Consistent marginals for the spin-1 XYZ chain with a field along z

Each site n ∈ ℤ has a spin Sₙ of length 1 (ħ = 1), and

H = Σₙ [SˣₙSˣₙ₊₁ + 0.5 SʸₙSʸₙ₊₁ + 0.8 SᶻₙSᶻₙ₊₁ − Sᶻₙ].

Bound the ground-state energy per site, e, by requiring a cluster's density matrix to look translation invariant.

Gaps and percentages come from the printed, rounded numbers, unless stated otherwise.

On S₁S₂S₃, sharing each term equally among its copies gives

K = (1/2) (Sˣ₁Sˣ₂ + Sˣ₂Sˣ₃) + (1/4) (Sʸ₁Sʸ₂ + Sʸ₂Sʸ₃) + (2/5) (Sᶻ₁Sᶻ₂ + Sᶻ₂Sᶻ₃) − (1/3) (Sᶻ₁ + Sᶻ₂ + Sᶻ₃),

whose translates add up to H. The sectors of K begin at −1.5122 for even parity of the number of steps down from all spins up and −1.269 for odd. So e ≥ −1.513 (bounds are verified and rounded outwards). Averaged over translations, the true state has the same reduced density matrix (marginal) on S₁S₂ and S₂S₃, and minimizing ⟨K⟩ under that condition raises the bound to −1.299. To see what matters, each row below requires one more operator to have the same mean on all its copies in the cluster. Each was picked for its gain and simplicity, from up to 13 tried at that step. Any last rows that gained almost nothing are left out.

operator | copies' means in the previous optimal density matrix | e ≥ | part of the full gain so far | lost if only this row is dropped (from unrounded values)
Sᶻₙ | 0.73, −0.48, 0.73 | −1.342 | 80% | 9%
(Sˣₙ)² | 0.891, 0.811, 0.891 | −1.316 | 92% | 3%
Sᶻₙ(Sᶻₙ₊₁)² | 0.059, 0.050 | −1.316 | 92% | 1%
(Sᶻₙ)² | 0.628, 0.612, 0.625 | −1.315 | 93% | 1%
(Sˣₙ)²(Sᶻₙ₊₁)² | 0.500, 0.492 | −1.314 | 93% | 0.9%

The multipliers of these conditions add terms that cancel between translates. Rounded, they give the certificate

K′ = 0.5 Sˣ₁Sˣ₂ + 0.5 Sˣ₂Sˣ₃ + 0.25 Sʸ₁Sʸ₂ + 0.25 Sʸ₂Sʸ₃ + 0.4 Sᶻ₁Sᶻ₂ + 0.4 Sᶻ₂Sᶻ₃ − 0.45 Sᶻ₁ − 0.35 Sᶻ₂ − 0.2 Sᶻ₃ − 0.15 (Sˣ₁)² − 0.05 (Sˣ₂)² + 0.2 (Sˣ₃)² + 0.25 Sᶻ₁(Sᶻ₂)² − 0.25 Sᶻ₂(Sᶻ₃)² + 0.1 (Sᶻ₁)² − 0.55 (Sᶻ₂)² + 0.45 (Sᶻ₃)² + 0.45 (Sˣ₁)²(Sᶻ₂)² − 0.45 (Sˣ₂)²(Sᶻ₃)².

The sectors of K′ begin at −1.325 for even parity and −1.302 for odd. So e ≥ −1.325. The last row's −1.314 uses the multipliers before rounding, and the full −1.299 uses all the conditions, in separate certificates.

Matrix-product states of bond dimension χ give e ≤ −1.253 (χ = 2), −1.2567 (χ = 4) and −1.2570 (χ = 8 to 32). The best product state found has −1.1389, so the correlation energy is about 0.1181. The table's three lower bounds impose no condition, equal means for the terms of H, and equal marginals. The gap from the third to −1.2570 is given relative to the correlation energy.

cluster | states | no condition | terms of H | marginals | gap | time
S₁S₂ | 9 | −1.555 | −1.555 | −1.555 | 252% | 0.4 s
S₁S₂S₃ | 27 | −1.513 | −1.342 | −1.299 | 36% | 0.03 s
S₁…S₄ | 81 | −1.353 | −1.279 | −1.271 | 12% | 0.08 s
S₁…S₅ | 243 | −1.362 | −1.269 | −1.2648 | 6.6% | 2 s

Hence −1.2648 ≤ e ≤ −1.2570. The lower bound comes from the marginals on S₁…S₅, by a separate certificate that is not printed. On S₁…S₅, operators outside H close 35% of the gap left at −1.269.

uncertified mean | optimum on 3 spins | on 5 | trial state
SˣₙSˣₙ₊₁ | −0.753 | −0.791 | −0.813
SʸₙSʸₙ₊₁ | −0.311 | −0.239 | −0.202
SᶻₙSᶻₙ₊₁ | −0.193 | −0.178 | −0.156
Sᶻₙ | 0.235 | 0.212 | 0.218
(Sˣₙ)² | 0.848 | 0.880 | 0.897
Sᶻₙ(Sᶻₙ₊₁)² | 0.086 | 0.077 | 0.079
(Sᶻₙ)² | 0.578 | 0.574 | 0.571
(Sˣₙ)²(Sᶻₙ₊₁)² | 0.473 | 0.496 | 0.506

The optimum has entropy 0.89 bits on S₁S₂S₃ but 1.52 on S₁S₂, a drop that no translation-invariant state can have. On S₁…S₅ the drop is 1.3 bits.

With coefficient g on O = Sᶻₙ, equal marginals within S₁…S₄ and freshly optimized trial states with χ ≤ 16 give:

g | e ≥ | e ≤ | product state | gap | ⟨O⟩ at the optimum | in the trial state
−0.25 | −1.205 | −1.159 | −1.009 | 31% | 0.016 | 0.049
−0.5 | −1.211 | −1.177 | −1.035 | 24% | 0.040 | 0.102
−1 | −1.271 | −1.2570 | −1.1389 | 12% | 0.235 | 0.218
−1.5 | −1.4072 | −1.3980 | −1.3125 | 11% | 0.341 | 0.348
−2 | −1.620 | −1.606 | −1.556 | 28% | 0.479 | 0.489